Concavity in a coupling for the quantum Blume–Capel model on a triangle

The bonds ⟨ij⟩ are 1–2, 1–3, 2–3. For spins 1, H = Σ J SᵢᶻSⱼᶻ + Σ D (Sᵢᶻ)² − Σ h Sᵢˣ. Bound the lowest eigenvalue E(D) over the whole range given, and at its midpoint the ground-state mean O of dH/dD, which is Σ (Sᵢᶻ)².
  (a) J = −3; h = 4; 2 ≤ D ≤ 4
  (b) J = −3; h = 2; 1 ≤ D ≤ 3
  (c) J = −1; h = 4; 2 ≤ D ≤ 6

Bounds are rounded outwards (lower ones down, upper ones up). Percentages come from the rounded numbers as printed.

(a) To avoid roots, write each coefficient as ψ times √2 for every site with Sᶻ = 0. No off-diagonal element is positive, so by Perron–Frobenius some ground state is nonnegative and has every symmetry. Up to the site permutations (1 2 3) and (1 2), and flipping all spins, the amplitudes (with their weights) are ψ₁ on ↑↑↑ (2), ψ₂ on ↑↑0 (12), ψ₃ on ↑↑↓ (6), ψ₄ on ↑00 (24), ψ₅ on ↑0↓ (12), ψ₆ on 000 (8). The weight w counts the configurations that share an amplitude, times 2 for each site with Sᶻ = 0. H is symmetric for the squared norm Σ wψ², and ⟨H⟩ = Σ wψ(Hψ)/Σ wψ². On the amplitudes, H acts as
  (Hψ)₁ = (−9 + 3D)ψ₁ − 12ψ₂
  (Hψ)₂ = −2ψ₁ + (−3 + 2D)ψ₂ − 2ψ₃ − 8ψ₄
  (Hψ)₃ = −4ψ₂ + (3 + 3D)ψ₃ − 8ψ₅
  (Hψ)₄ = −4ψ₂ + Dψ₄ − 4ψ₅ − 4ψ₆
  (Hψ)₅ = −4ψ₃ − 8ψ₄ + (3 + 2D)ψ₅
  (Hψ)₆ = −12ψ₄

For any positive ψ, the lowest level is a weighted average of the entry-by-entry ratios Hψ/ψ, as the overlap of ψ with that nonnegative ground state shows. So the least ratio is a lower bound (Barta). Barta's bound at the two ends:
  at D = 2, ψ = (31, 18, 8, 15, 9, 18) gives Hψ = (−309, −180, −72, −150, −89, −180) and E ≥ −10
  at D = 4, ψ = (34, 30, 12, 36, 18, 57) gives Hψ = (−258, −230, −84, −276, −138, −432) and E ≥ −23/3 ≥ −7.67
A minimum of linear functions is concave, so in between E lies above the chord through these bounds: E ≥ −12.33 + 1.165D.

The trial state (15, 11, 4, 11, 6, 15) gives
  E ≤ [−8010 − 20988 − 1920 − 33792 − 6192 − 15840 + (1350 + 2904 + 288 + 2904 + 864)D]/(450 + 1452 + 96 + 2904 + 432 + 1800) = (−86742 + 8310D)/7134,
so −8.835 ≤ E(3) ≤ −8.66. The midpoint's ground state is a trial state at both ends, so E(midpoint ± s) ≤ E(midpoint) ± sO. Thus (−7.67 + 8.66) ≤ O ≤ (−8.66 + 10), or 0.990 ≤ O ≤ 1.340. Numerically (uncertified) E(3) ≈ −8.669 and O ≈ 1.158, so the range is 30% of |O|.

(b) Now
  (Hψ)₁ = (−9 + 3D)ψ₁ − 6ψ₂
  (Hψ)₂ = −ψ₁ + (−3 + 2D)ψ₂ − ψ₃ − 4ψ₄
  (Hψ)₃ = −2ψ₂ + (3 + 3D)ψ₃ − 4ψ₅
  (Hψ)₄ = −2ψ₂ + Dψ₄ − 2ψ₅ − 2ψ₆
  (Hψ)₅ = −2ψ₃ − 4ψ₄ + (3 + 2D)ψ₅
  (Hψ)₆ = −6ψ₄

Barta's bound at the two ends:
  at D = 1, ψ = (53, 12, 3, 5, 3, 5) gives Hψ = (−390, −88, −18, −35, −11, −30) and E ≥ −390/53 ≥ −7.36
  at D = 3, ψ = (39, 21, 5, 22, 8, 40) gives Hψ = (−126, −69, −14, −72, −26, −132) and E ≥ −33/10 = −3.3
The chord gives E ≥ −9.39 + 2.03D.

The trial state (14, 4, 1, 2, 1, 3) gives
  E ≤ [−4200 − 1680 − 54 − 768 − 84 − 288 + (1176 + 384 + 18 + 96 + 24)D]/(392 + 192 + 6 + 96 + 12 + 72) = (−7074 + 1698D)/770,
so −5.330 ≤ E(2) ≤ −4.77. The ends then give (−3.3 + 4.77) ≤ O ≤ (−4.77 + 7.36), or 1.470 ≤ O ≤ 2.590. Numerically E(2) ≈ −4.808 and O ≈ 2.137, so the range is 52% of |O|.

(c) Now
  (Hψ)₁ = (−3 + 3D)ψ₁ − 12ψ₂
  (Hψ)₂ = −2ψ₁ + (−1 + 2D)ψ₂ − 2ψ₃ − 8ψ₄
  (Hψ)₃ = −4ψ₂ + (1 + 3D)ψ₃ − 8ψ₅
  (Hψ)₄ = −4ψ₂ + Dψ₄ − 4ψ₅ − 4ψ₆
  (Hψ)₅ = −4ψ₃ − 8ψ₄ + (1 + 2D)ψ₅
  (Hψ)₆ = −12ψ₄

Barta's bound at the two ends:
  at D = 2, ψ = (39, 40, 26, 46, 33, 59) gives Hψ = (−363, −378, −242, −436, −307, −552) and E ≥ −218/23 ≥ −9.48
  at D = 6, ψ = (10, 16, 8, 29, 14, 57) gives Hψ = (−42, −92, −24, −174, −82, −348) and E ≥ −116/19 ≥ −6.11
The chord gives E ≥ −11.165 + 0.8425D.

The trial state (4, 6, 3, 9, 5, 14) gives
  E ≤ [−672 − 6624 − 1098 − 21600 − 4740 − 12096 + (96 + 864 + 162 + 1944 + 600)D]/(32 + 432 + 54 + 1944 + 300 + 1568) = (−46830 + 3666D)/4330,
so −7.795 ≤ E(4) ≤ −7.42. The ends then give (−6.11 + 7.42)/2 ≤ O ≤ (−7.42 + 9.48)/2, or 0.655 ≤ O ≤ 1.030. Numerically E(4) ≈ −7.435 and O ≈ 0.838, so the range is 45% of |O|.